Which solvable potential comes closest to the Hellmann pseudopotential?

In the continuum in three dimensions, H = −½∇² + V(r) in atomic units, with V(r) = −1/r + 0.5e^(−2r)/r. With n radial nodes, bound the levels (n = 0, ℓ = 0), (n = 0, ℓ = 2), (n = 1, ℓ = 1) and (n = 2, ℓ = 0) by pointwise comparison with solvable potentials. Errors, in brackets, are relative to the binding energy.

Bounds are rounded outwards (lower ones down, upper ones up). Errors and the gap come from the printed numbers.

Let U be V plus the centrifugal term. If U − W ≥ c everywhere, min–max puts each level above c plus W's level, and U − W ≤ c puts it below. Each c is proved in interval arithmetic, for rounded parameters. Only some of the forms tried are listed. On each side the last is the best, leaving aside any that barely improves on a simpler one. Errors are measured from the middle of the node count's interval.

For n = 0, ℓ = 0, U = −1/r + 0.5e^(−2r)/r, and a validated node count gives −0.4029 < E < −0.4028.
- The Coulomb form, W = ½[s(s − 1)/r² − b/r], has the level ½[−b²/(2n + 2s)²]. With s = 1 and b = 1.69: W = −0.845/r and U − W ≥ −0.0914, tightest at r ≈ 1.2. Adding ½[−(1.69/2)²] ≈ −0.3570 gives E ≥ −0.449 (11%).
- From below, the search found no gain from moving s away from 1 in the Coulomb form.
- Kratzer, with s = 1.21 and b = 2.13: W = 0.12705/r² − 1.065/r and U − W ≤ 0.0098, tightest at r ≈ 0.71 and 3.8. Adding ½[−(2.13/2.42)²] ≈ −0.3873 gives E ≤ −0.377 (6.4%).
- The trigonometric Rosen–Morse form, W = ½[s(s − 1)α²/sin²(αr) − bα cot(αr)], has the level ½[−b²/(2n + 2s)² + α²(n + s)²] inside a wall at π/α. With α = 0.28, s = 1.11 and b = 1.77: W = 0.00478632/sin²(0.28r) − 0.2478 cot(0.28r) and U − W ≤ −0.1157, tightest at r ≈ 0.43 and 2.4. Adding ½[0.3108² − (1.77/2.22)²] ≈ −0.2695 gives E ≤ −0.385 (4.4%).
The gap is 16%. This is how far the two best curves lie from U:
r | 0.37 | 0.85 | 1.6 | 2.8 | 4.4
probability inside r | 2% | 15% | 48% | 84% | 98%
Coulomb, below | 0.3172 | 0.0165 | 0.0073 | 0.0367 | 0.0562
trigonometric Rosen–Morse, above | 0.0065 | 0.0180 | 0.0065 | 0.0019 | 0.0296

For n = 0, ℓ = 2, U = −1/r + 0.5e^(−2r)/r + 3/r², and a validated node count gives −0.0555422 < E < −0.0555421.
- Coulomb, with s = 3 and b = 2: W = 3/r² − 1/r and U − W ≥ 0, tightest at r = ∞. Adding ½[−(2/6)²] ≈ −0.0555556 gives E ≥ −0.055556 (0.025%).
- The oscillator form, W = ½[s(s − 1)/r² + b²r²], has the level ½[b(4n + 2s + 1)]. With s = 3 and b = 0.0228: W = 3/r² + 0.00025992r² and U − W ≤ −0.1206, tightest at r ≈ 12. Adding ½[0.0228·7] ≈ 0.07980 gives E ≤ −0.0408 (27%).
- Kratzer, with s = 3.05 and b = 2.06: W = 3.12625/r² − 1.03/r and U − W ≤ 0.001783, tightest at r ≈ 8.4. Adding ½[−(2.06/6.1)²] ≈ −0.057022 gives E ≤ −0.05523 (0.56%).

For n = 1, ℓ = 1, U = −1/r + 0.5e^(−2r)/r + 1/r², and a validated node count gives −0.055086 < E < −0.055085.
- Coulomb, with s = 2 and b = 2: W = 1/r² − 1/r and U − W ≥ 0, tightest at r = ∞. Adding ½[−(2/6)²] ≈ −0.055556 gives E ≥ −0.05556 (0.86%).
- Oscillator, with s = 2 and b = 0.0109: W = 1/r² + 0.000059405r² and U − W ≤ −0.07374, tightest at r ≈ 20. Adding ½[0.0109·9] ≈ 0.04905 gives E ≤ −0.0246 (55%).
- Kratzer, with s = 2.07 and b = 2.05: W = 1.10745/r² − 1.025/r and U − W ≤ 0.001455, tightest at r ≈ 8.6. Adding ½[−(2.05/6.14)²] ≈ −0.055737 gives E ≤ −0.05428 (1.5%).

For n = 2, ℓ = 0, U = −1/r + 0.5e^(−2r)/r, and a validated node count gives −0.05194 < E < −0.05193.
- Coulomb, with s = 1 and b = 2: W = −1/r and U − W ≥ 0, tightest at r = ∞. Adding ½[−(2/6)²] ≈ −0.05556 gives E ≥ −0.0556 (7.1%).
- Oscillator, with s = 1 and b = 0.00608: W = 0.0000184832r² and U − W ≤ −0.04996, tightest at r ≈ 30. Adding ½[0.00608·11] ≈ 0.03344 gives E ≤ −0.0165 (68%).
- Kratzer, with s = 1.17 and b = 2.02: W = 0.09945/r² − 1.01/r and U − W ≤ 0.00026, tightest at r ≈ 20. Adding ½[−(2.02/6.34)²] ≈ −0.050757 gives E ≤ −0.0504 (3.0%).

By these comparisons, the step from (n = 0, ℓ = 2) up to (n = 1, ℓ = 1) is between −0.0004 and 0.0013, which leaves their order open.